The anatomy of a DQG certificate for ScSi, (3e, 7o)

The bond length is set to 2.40 Å. H is the Coulomb Hamiltonian of 3 electrons in the 7 natural orbitals of a ²B₂ CASSCF/def2-TZVP solution, with 16 inner orbitals (10 a₁, 3 b₁, 3 b₂) kept full. This finite model is defined by its integrals in double precision, and its lower bounds say nothing about the continuum.

Orbitals (C2v labels; main atomic weights; outer means beyond the valence shells):
1 (b₁): π; Si 3p 50%, Sc 3d 47%
2 (b₂): π; Si 3p 72%, Sc 3d 23%
3 (b₁): π*; Sc 3d 52%, Si 3p 45%
4 (b₂): π*; Sc 3d 74%, Si 3p 24%
5 (a₁): outer Si d
6 (a₂): outer Si dδ
7 (a₁): outer

The determinant Φ with occupations |2100000⟩ and unpaired spins up lies at −1048.5232 hartree. E is H's lowest doublet eigenvalue, in millihartree (mEh) from there, and −E will be called the correlation energy. Which spin and symmetry blocks of the D, Q and G conditions carry the lower bound, and which squares hold its slack?

Energy bounds are rounded outwards (lower ones down, upper ones up). The gaps and percentages that follow come from the printed numbers, except the channels' shares in Φ and Ψ, which are rounded to add up to 100%.

⟨H⟩ is linear in the one- and two-electron density matrices (the moments), so its minimum under conditions that every state obeys is a lower bound, here certified in interval arithmetic. The minimizing moments are called the optimum. With annihilators a, occupations n = a†a and their total N, ⟨B†B⟩ ≥ 0 for any linear combination B of monomials aa (D), a†a† (Q) or a†a (G). For aaa (T1) or a†aa (T2), the three-electron terms cancel in ⟨B†B + BB†⟩ ≥ 0. T2′ is ⟨B†B + CC†⟩ ≥ 0, where C is of type a†aa and B adds single annihilators to it. The moments are averaged over the doublet (Φ's and Ψ's below, too), and obey the sum rules ⟨S²⟩ = 3/4 and ⟨X(N − 3)⟩ = 0 for X = 1 or a†a. So the 3 electrons form 3/2 singlet and 3/2 triplet pairs, and the 11 holes 35/2 and 75/2. The singlet operators are P(p,q) = (a_p↑a_q↓ + a_q↑a_p↓)/√2, P(p,p) = a_p↑a_p↓ and C(p,q) = (a†_p↑a_q↑ + a†_p↓a_q↓)/√2, and the triplets are represented by R(p,q) = a_p↑a_q↑ and M(p,q) = a†_p↑a_q↓. Each condition thus splits into a singlet and a triplet channel, which are matrices with a row for each operator.

Full CI (28 ²B₂ functions) gives a state Ψ with the leading weights |2100000⟩ 0.840, |0120000⟩ 0.085, |1011000⟩ 0.036, |1110000⟩ 0.019, |0021000⟩ 0.0089, |1000110⟩ 0.0028 and occupations 1.743, 0.948, 0.244, 0.048, 0.008, 0.007, 0.002. Another doublet lies only about 4.9 mEh higher, so an optimum may resemble a mixture of states more than Ψ. Ψ proves E ≤ −67.425 and is numerically exact, so a lower bound's gap to that is its own slack. DQG gives E ≥ −73.49 in 0.05 s, a gap of 6.065 mEh, or 9.0% of the correlation energy.

The multipliers found write H − L = Σ w B†B, with L the bound and w ≥ 0 in mEh, up to the sum rules and the spin average. So in Φ the squares add up to −L = 73.49 mEh. These are the largest, with the leading terms of each normalized B (all such details are uncertified).
block | terms of B that annihilate Φ | its other terms | w | ⟨B†B⟩ in Φ | product
G singlet A₁ | 0.64 C(1,3) + 0.50 C(2,4) − 0.35 C(4,4) + … | 0.28 C(3,1) + 0.18 C(4,2) + 0.15 C(2,2) + … | 480 | 0.097 | 46.6
D singlet A₁ | 0.67 P(3,3) − 0.41 P(4,4) + 0.37 P(5,7) + … | 0.23 P(1,1) | 98.5 | 0.052 | 5.12
D singlet A₁ | 0.67 P(6,6) + 0.48 P(5,5) − 0.43 P(5,7) + … | 0.08 P(1,1) | 373 | 0.0071 | 2.65
D singlet A₁ | 0.85 P(4,4) + 0.34 P(3,3) − 0.23 P(2,4) + … | 0.13 P(1,1) | 152 | 0.017 | 2.58
That is 77% of the sum.

In Ψ they add up to the gap, and the bound would be exact if every B annihilated Ψ. These are the largest there.
block | terms of B that annihilate Φ | its other terms | w | ⟨B†B⟩ in Ψ | product
G singlet A₁ | 0.64 C(1,3) + 0.50 C(2,4) − 0.35 C(4,4) + … | 0.28 C(3,1) + 0.18 C(4,2) + 0.15 C(2,2) + … | 480 | 0.0023 | 1.10
D triplet A₁ | 0.76 R(1,3) − 0.64 R(2,4) + … | none above 0.01 | 140 | 0.0050 | 0.700
G singlet A₂ | 0.88 C(2,3) + 0.24 C(3,4) + … | 0.37 C(2,1) + … | 9.80 | 0.069 | 0.676
Q singlet A₁ | 0.75 P†(2,2) + 0.63 P†(1,1) + 0.14 P†(1,3) | 0.15 P†(3,3) + 0.04 P†(4,4) + … | 14.5 | 0.033 | 0.479
That is 49% of the sum.

Each channel's share of those two sums, over all its squares before rounding, and the bound without it:
channel | rows | in Φ | in Ψ | E ≥ without it | factor on the gap
D singlet | 28 | 21% | 16% | −100.5 | ×5.45
D triplet | 21 | 6% | 27% | −94.1 | ×4.40
Q singlet | 28 | 1% | 8% | −74.97 | ×1.24
Q triplet | 21 | < 1% | < 1% | −73.49 | ×1.00
G singlet | 49 | 70% | 41% | −139.4 | ×11.9
G triplet | 49 | 2% | 8% | −74.62 | ×1.19

Without the G singlet, the optimum violates G, for example on orbitals 1, 2 [π] and 3, 4 [π*]. Take B₁ = a†₃↓a₁↓, B₂ = a†₄↓a₂↓ and B₃ = a†₁↑a₃↑.
rounded mean of | Ψ | optimum
B₁†B₁ = n₁↓(1−n₃↓) = n₁↓ − n₁↓n₃↓ | 0.865 | 0.730
B₂†B₂ = n₂↓(1−n₄↓) = n₂↓ − n₂↓n₄↓ | 0.474 | 0.466
B₃†B₃ = (1−n₁↑)n₃↑ = n₃↑ − n₁↑n₃↑ | 0.115 | 0.174
B₁†B₂ = a†₁↓a₃↓a†₄↓a₂↓ = −a†₁↓a†₄↓a₃↓a₂↓ | 0.021 | 0.014
B₁†B₃ = a†₁↓a₃↓a†₁↑a₃↑ = a†₁↑a†₁↓a₃↓a₃↑ | −0.263 | −0.322
B₂†B₃ = a†₂↓a₄↓a†₁↑a₃↑ = a†₁↑a†₂↓a₄↓a₃↑ | −0.069 | −0.180
For B = B₁ + B₂ + 3B₃, the last column gives ⟨B†B⟩ = 0.730 + 0.466 + 9×0.174 + 2×0.014 − 6×0.322 − 6×0.180 = −0.222, against 0.424 in Ψ.

Without the D singlet, the optimum violates D, for example on orbitals 2 [π] and 4 [π*]. Take B₁ = a₂↓a₂↑ and B₂ = a₄↓a₄↑.
rounded mean of | Ψ | optimum
B₁†B₁ = n₂↑n₂↓ | 0.000 | 0.280
B₂†B₂ = n₄↑n₄↓ | 0.000 | −0.023
B₁†B₂ = a†₂↑a†₂↓a₄↓a₄↑ | 0.000 | −0.169
The last column's −0.023 for B₂ is already impossible, and the cross term makes it worse. For B = B₁ + 2B₂, ⟨B†B⟩ = 0.280 − 4×0.023 − 4×0.169 = −0.488, against 0.000 in Ψ.

Without the D triplet, the optimum violates D, for example on orbitals 2 [π] and 4 [π*]. For B = a₄↑a₂↑, B†B = n₂↑n₄↑ has the rounded mean 0.000 in Ψ, but −0.030 in that optimum.

Without the Q singlet, the optimum violates Q, for example on orbitals 1, 2 [π]. Take B₁ = a†₁↑a†₁↓ and B₂ = a†₂↑a†₂↓.
rounded mean of | Ψ | optimum
B₁†B₁ = (1−n₁↑)(1−n₁↓) = 1 − n₁↑ − n₁↓ + n₁↑n₁↓ | 0.099 | 0.057
B₂†B₂ = (1−n₂↑)(1−n₂↓) = 1 − n₂↑ − n₂↓ + n₂↑n₂↓ | 0.052 | 0.003
B₁†B₂ = a₁↓a₁↑a†₂↑a†₂↓ = a†₂↑a†₂↓a₁↓a₁↑ | −0.001 | −0.159
In the last column the cross term's size exceeds the Cauchy–Schwarz limit √(0.057×0.003) = 0.013. For B = B₁ + B₂, ⟨B†B⟩ = 0.057 + 0.003 − 2×0.159 = −0.258, against 0.149 in Ψ.

Without the G triplet, the optimum violates G, for example on orbitals 2 [π] and 3, 4 [π*]. Take B₁ = a†₄↑a₄↓, B₂ = a†₂↑a₄↓ and B₃ = a†₃↑a₃↓.
rounded mean of | Ψ | optimum
B₁†B₁ = (1−n₄↑)n₄↓ = n₄↓ − n₄↑n₄↓ | 0.024 | 0.042
B₂†B₂ = (1−n₂↑)n₄↓ = n₄↓ − n₂↑n₄↓ | 0.024 | 0.031
B₃†B₃ = (1−n₃↑)n₃↓ = n₃↓ − n₃↑n₃↓ | 0.028 | 0.022
B₁†B₂ = −n₄↓a†₂↑a₄↑ | 0.000 | −0.025
B₁†B₃ = a†₄↓a₄↑a†₃↑a₃↓ = a†₃↑a†₄↓a₄↑a₃↓ | −0.006 | −0.021
B₂†B₃ = a†₄↓a₂↑a†₃↑a₃↓ = −a†₃↑a†₄↓a₃↓a₂↑ | −0.010 | −0.022
For B = B₁ + B₂ + B₃, the last column gives ⟨B†B⟩ = 0.042 + 0.031 + 0.022 − 2×0.025 − 2×0.021 − 2×0.022 = −0.041, against 0.044 in Ψ.

Dropping a single symmetry block of G gives these lower bounds, and factors on the gap.
symmetry | rows | singlet | triplet
A₁ | 13 | −136.4 (×11.4) | −74.57 (×1.18)
A₂ | 12 | −73.75 (×1.04) | −73.49 (×1.00)
B₁ | 12 | −76.03 (×1.42) | −73.59 (×1.02)
B₂ | 12 | −75.15 (×1.27) | −73.50 (×1.00)

Adding three-index channels to DQG, one at a time:
added | rows | E ≥ | gap closed | seconds
T1 doublet | 112 | −72.78 | 12% | 0.08
T1 quartet | 35 | −73.49 | 0% | 0.05
T2′ doublet | 350 | −68.266 | 86% | 0.3
T2′ quartet | 147 | −73.19 | 4.9% | 0.09
all four | 644 | −68.024 | 90% | 0.5